Testing six moments of three qubits

X, Y, Z are Pauli matrices. Does any state have these means?
  (a) ⟨X₁⟩ = −0.5, ⟨X₂⟩ = −0.1, ⟨Z₁⟩ = 0.7, ⟨X₁X₂⟩ = 0.4, ⟨Y₂Y₃⟩ = 0.1, ⟨Y₁Z₂Y₃⟩ = −0.5
  (b) ⟨X₁⟩ = 0.3, ⟨X₂⟩ = −0.4, ⟨Z₁⟩ = 0.9, ⟨X₁X₂⟩ = 0.3, ⟨Y₂Y₃⟩ = −0.1, ⟨Y₁Z₂Y₃⟩ = −0.1
  (c) ⟨X₁⟩ = −0.3, ⟨X₂⟩ = −0.4, ⟨Z₁⟩ = −0.7, ⟨X₁X₂⟩ = 0.6, ⟨Y₂Y₃⟩ = 0, ⟨Y₁Z₂Y₃⟩ = −0.6
  (d) ⟨X₁⟩ = −0.4, ⟨X₂⟩ = −0.2, ⟨Z₁⟩ = 0.2, ⟨X₁X₂⟩ = 0.4, ⟨Y₂Y₃⟩ = 0.4, ⟨Y₁Z₂Y₃⟩ = 0

(a) For A = x₁ + x₂·X₂ + x₃·X₁X₂ + x₄·iY₁X₂ + x₅·Y₂Y₃ with real x, every state has ⟨A†A⟩ = xᵀMx ≥ 0. Here Mᵢⱼ is the real part of ⟨Oᵢ†Oⱼ⟩, for the operators O in A:
  M₁₁ = 1; M₁₂ = ⟨X₂⟩; M₁₃ = ⟨X₁X₂⟩; M₁₄ = 0; M₁₅ = ⟨Y₂Y₃⟩
  M₂₂ = 1; M₂₃ = ⟨X₁⟩; M₂₄ = 0; M₂₅ = 0
  M₃₃ = 1; M₃₄ = −⟨Z₁⟩; M₃₅ = 0
  M₄₄ = 1; M₄₅ = ⟨Y₁Z₂Y₃⟩
  M₅₅ = 1
With the given numbers, M = [[1, −0.1, 0.4, 0, 0.1], [−0.1, 1, −0.5, 0, 0], [0.4, −0.5, 1, −0.7, 0], [0, 0, −0.7, 1, −0.5], [0.1, 0, 0, −0.5, 1]]. No principal 2 × 2 minor is negative. Completing squares,
  10xᵀMx = (1/10)(−x₁ + 10x₂ − 5x₃)² + (1/10)(−7x₃ + 10x₄ − 5x₅)² + (1/30)(2x₁ − 7x₃ + 15x₅)² + (1/870)(119x₁ + 29x₃)² − (944/145)x₁².

The squared forms are independent, so a negative coefficient makes xᵀMx negative for some x, and no state has these means. For example, A = 1 − X₂ − 2X₁X₂ − 2iY₁X₂ − Y₂Y₃ demands 11 − 2⟨X₂⟩ − 4⟨X₁X₂⟩ − 2⟨Y₂Y₃⟩ + 4⟨X₁⟩ − 8⟨Z₁⟩ + 4⟨Y₁Z₂Y₃⟩ ≥ 0, but 11 − 2·(−0.1) − 4·0.4 − 2·0.1 + 4·(−0.5) − 8·0.7 + 4·(−0.5) = −0.2.

(b) With the given numbers, M = [[1, −0.4, 0.3, 0, −0.1], [−0.4, 1, 0.3, 0, 0], [0.3, 0.3, 1, −0.9, 0], [0, 0, −0.9, 1, −0.1], [−0.1, 0, 0, −0.1, 1]]. Completing squares,
  10xᵀMx = (1/10)(−4x₁ + 10x₂ + 3x₃)² + (1/10)(−9x₃ + 10x₄ − x₅)² + (1/100)(42x₁ + 10x₃ − 9x₅)² + (1/90900)(278x₁ + 909x₅)² − (9172/909)x₁².

No state has these means: A = 1 + X₂ − 2X₁X₂ − 2iY₁X₂ demands 10 + 2⟨X₂⟩ − 4⟨X₁X₂⟩ − 4⟨X₁⟩ − 8⟨Z₁⟩ ≥ 0, but 10 + 2·(−0.4) − 4·0.3 − 4·0.3 − 8·0.9 = −0.4.

(c) With the given numbers, M = [[1, −0.4, 0.6, 0, 0], [−0.4, 1, −0.3, 0, 0], [0.6, −0.3, 1, 0.7, 0], [0, 0, 0.7, 1, −0.6], [0, 0, 0, −0.6, 1]]. Completing squares,
  10xᵀMx = (2/5)(−3x₄ + 5x₅)² + (1/160)(35x₃ + 32x₄)² + (2/5)(5x₁ − 2x₂ + 3x₃)² + (3/70)(14x₂ − x₃)² − (291/224)x₃².

No state has these means: A = 1 − 2X₁X₂ + 2iY₁X₂ + Y₂Y₃ demands 10 − 4⟨X₁X₂⟩ + 2⟨Y₂Y₃⟩ + 8⟨Z₁⟩ + 4⟨Y₁Z₂Y₃⟩ ≥ 0, but 10 − 4·0.6 + 8·(−0.7) + 4·(−0.6) = −0.4.

(d) With the given numbers, M = [[1, −0.2, 0.4, 0, 0.4], [−0.2, 1, −0.4, 0, 0], [0.4, −0.4, 1, −0.2, 0], [0, 0, −0.2, 1, 0], [0.4, 0, 0, 0, 1]]. Completing squares,
  5xᵀMx = (1/5)(−x₃ + 5x₄)² + (1/5)(2x₁ + 5x₅)² + (1/5)(−x₁ + 5x₂ − 2x₃)² + (4/25)(5x₁ + 2x₃)² + (84/25)x₃².

No square has a negative coefficient, which proves nothing by itself. But the means are those of 2|↑↑↑⟩ + |↑↑↓⟩ − |↑↓↓⟩ + 2|↓↓↓⟩ (with Z = 1 on ↑), of squared norm 10.